The two lowest [3,1]S levels of four electrons on a many-valley donor of charge 18, by Lehmann's method

In an isotropic effective-mass model, four electrons with spin and valley labels are bound to a fixed charge Z = 18. In the continuum and in effective hartree, H = Σᵢ(pᵢ²/2 − 18/rᵢ) + Σᵢ<ⱼ 1/rᵢⱼ. The sector [3,1]S has an orbital function of Young symmetry [3,1] (three electrons can share an orbital, but not four), L = 0 and even parity, with multiplets at E₁ ≤ E₂ ≤ …. Enclose E₁ and E₂.

Bounds and ranges are rounded outwards (lower ends down, upper ends up), with c and η rounded up. Gaps and the last table's ranges come from the printed numbers.

For a large nuclear charge Z, first-order perturbation theory gives:
order as Z → ∞ | configuration | energy | at Z = 18
1 | 1s³2s | −(13/8)Z² + 2.4827Z | −481.81
2 | 1s³3s | −(14/9)Z² + 2.1677Z | −464.98
3 | 1s³4s | −(49/32)Z² + 2.0456Z | −459.30

Lehmann's method needs a proved count of the [3,1]S levels below some ρ. Bazley's inequality 1/r₁₂ ≥ P(P r₁₂ P)⁻¹P gives solvable Hamiltonians below H, where P projects on pairs from a set of hydrogenic and compact Slater-type orbitals. All omitted orbitals of each l are lowered to the first of them (marked ≥) and feel no repulsion, so the lowest state that uses one is infinitely degenerate, and caps every bound.
orbitals | states | cap (core + omitted orbitals) | E₁ ≥ | E₂ ≥ | E₃ ≥
no repulsion | – | – | −526.5 | −504 | −496.125
1s–4s | 45 | [3]S + ≥5s at −466.806 | −491.693 | −473.957 | −467.967
1s–4s + 2 compact | 130 | [3]S + ≥5s at −461.777 | −486.264 | −468.829 | −462.919
1s–4s + 5 compact | 438 | [3]S + ≥5s at −460.650 | −484.842 | −467.589 | −461.761
1s–5s + 9 compact | 2120 | [3]S + ≥6s at −458.322 | −484.261 | −467.091 | −461.274
1s–5s + 25 compact | 49760 | [3]S + ≥6s at −457.971 | −483.686 | −466.594 | −460.810

From above, 500 Gaussians exp(−Σ aᵢⱼ rᵢ·rⱼ), projected on [3,1]S, give E₁ ≤ −483.22659 and E₂ ≤ −466.13002. E₁ and E₂ are at least 16 apart; E₂ and E₃ are at least 5.3 apart. So exactly two levels lie below ρ = −460.810.

If (H − x)(H − ρ)/(H + c) is negative on a j-dimensional trial space, with H + c > 0, at least j levels lie between x and ρ. For normalized Ritz vectors ψᵢ with values Uᵢ, the inverse is needed only on Rᵢ = (H − Uᵢ)ψᵢ, and only from above (Goerisch). Split H into kinetic and potential energy, T + V. In this sector H ≥ −483.686, so a dilation gives 0.82T + V ≥ −483.686/0.82. Hence H + c ≥ 0.18(T + 40) for c = 598 ≥ 0.18 × 40 + 483.686/0.82. Heat kernels then give a matrix η ≥ ⟨Rᵢ,(T + 40)⁻¹Rⱼ⟩. As (ρ + c)/0.18 ≤ 763, level i loses about 763ηᵢᵢ/(ρ − Uᵢ) while that is well below the spacings. Otherwise a higher vector's loss can drag down the levels beneath it. The proved bounds solve the whole 2×2 problem, in ball arithmetic.
15 Gaussians (1.5 s):
  U₁ = −482.828, ‖R₁‖² = 24300, η₁₁ = 0.330, proved E₁ ≥ −500.8
  U₂ = −465.786, ‖R₂‖² = 23600, η₂₂ = 0.308, proved E₂ ≥ −493.0
50 Gaussians (7.6 s):
  U₁ = −483.202, ‖R₁‖² = 6390, loss ≈ 763 × 0.0207/22.4 = 0.71, proved E₁ ≥ −483.907
  U₂ = −466.109, ‖R₂‖² = 6200, loss ≈ 763 × 0.0170/5.30 = 2.4, proved E₂ ≥ −468.50
180 Gaussians (67 s):
  U₁ = −483.2259, ‖R₁‖² = 1320, loss ≈ 763 × 6.82×10⁻⁴/22.4 = 0.023, proved E₁ ≥ −483.2492
  U₂ = −466.1294, ‖R₂‖² = 1320, loss ≈ 763 × 6.47×10⁻⁴/5.32 = 0.093, proved E₂ ≥ −466.2220
500 Gaussians (570 s):
  U₁ = −483.22659, ‖R₁‖² = 365, loss ≈ 763 × 3.96×10⁻⁵/22.4 = 0.0013, proved E₁ ≥ −483.22794
  U₂ = −466.13002, ‖R₂‖² = 359, loss ≈ 763 × 4.04×10⁻⁵/5.32 = 0.0058, proved E₂ ≥ −466.13581

Lower bounds with 500 Gaussians, and gaps relative to binding energies of about 30.2 and 13.1:
method | E₁ | E₂
comparison Hamiltonian | −483.686 (1.5%) | −466.594 (3.5%)
Lehmann without the weight 1/(H + c) | −533.7 (167%) | −499.6 (255%)
one vector, ρ = the next comparison level | −483.22832 (0.0057%) | −466.13581 (0.044%)
one vector, ρ = the bound just proved for the level above | −483.22828 (0.0056%) | −466.13581 (0.044%)
both vectors together | −483.22794 (0.0045%) | −466.13581 (0.044%)
For E₁, moving ρ from −466.594 to −460.810 by including the higher vector narrows the gap by a factor of 1.3.

The [3,1]S continuum starts at the lowest [3]S level of three electrons, which a separate calculation puts in [−453.0545, −453.0544]. The best enclosures follow, with each binding energy also written as 112.5/ν². The last two columns are the trial states', and uncertified.
i | Eᵢ | Eᵢ − E₁ | binding | ν | ⟨Σrᵢ⟩ | repulsion
1 | [−483.22794, −483.22659] | 0 | [30.1720, 30.1736] | [1.930912, 1.930965] | 0.636 | 41.85
2 | [−466.13581, −466.13002] | [17.0907, 17.0980] | [13.0755, 13.0815] | [2.93256, 2.93324] | 1.12 | 36.72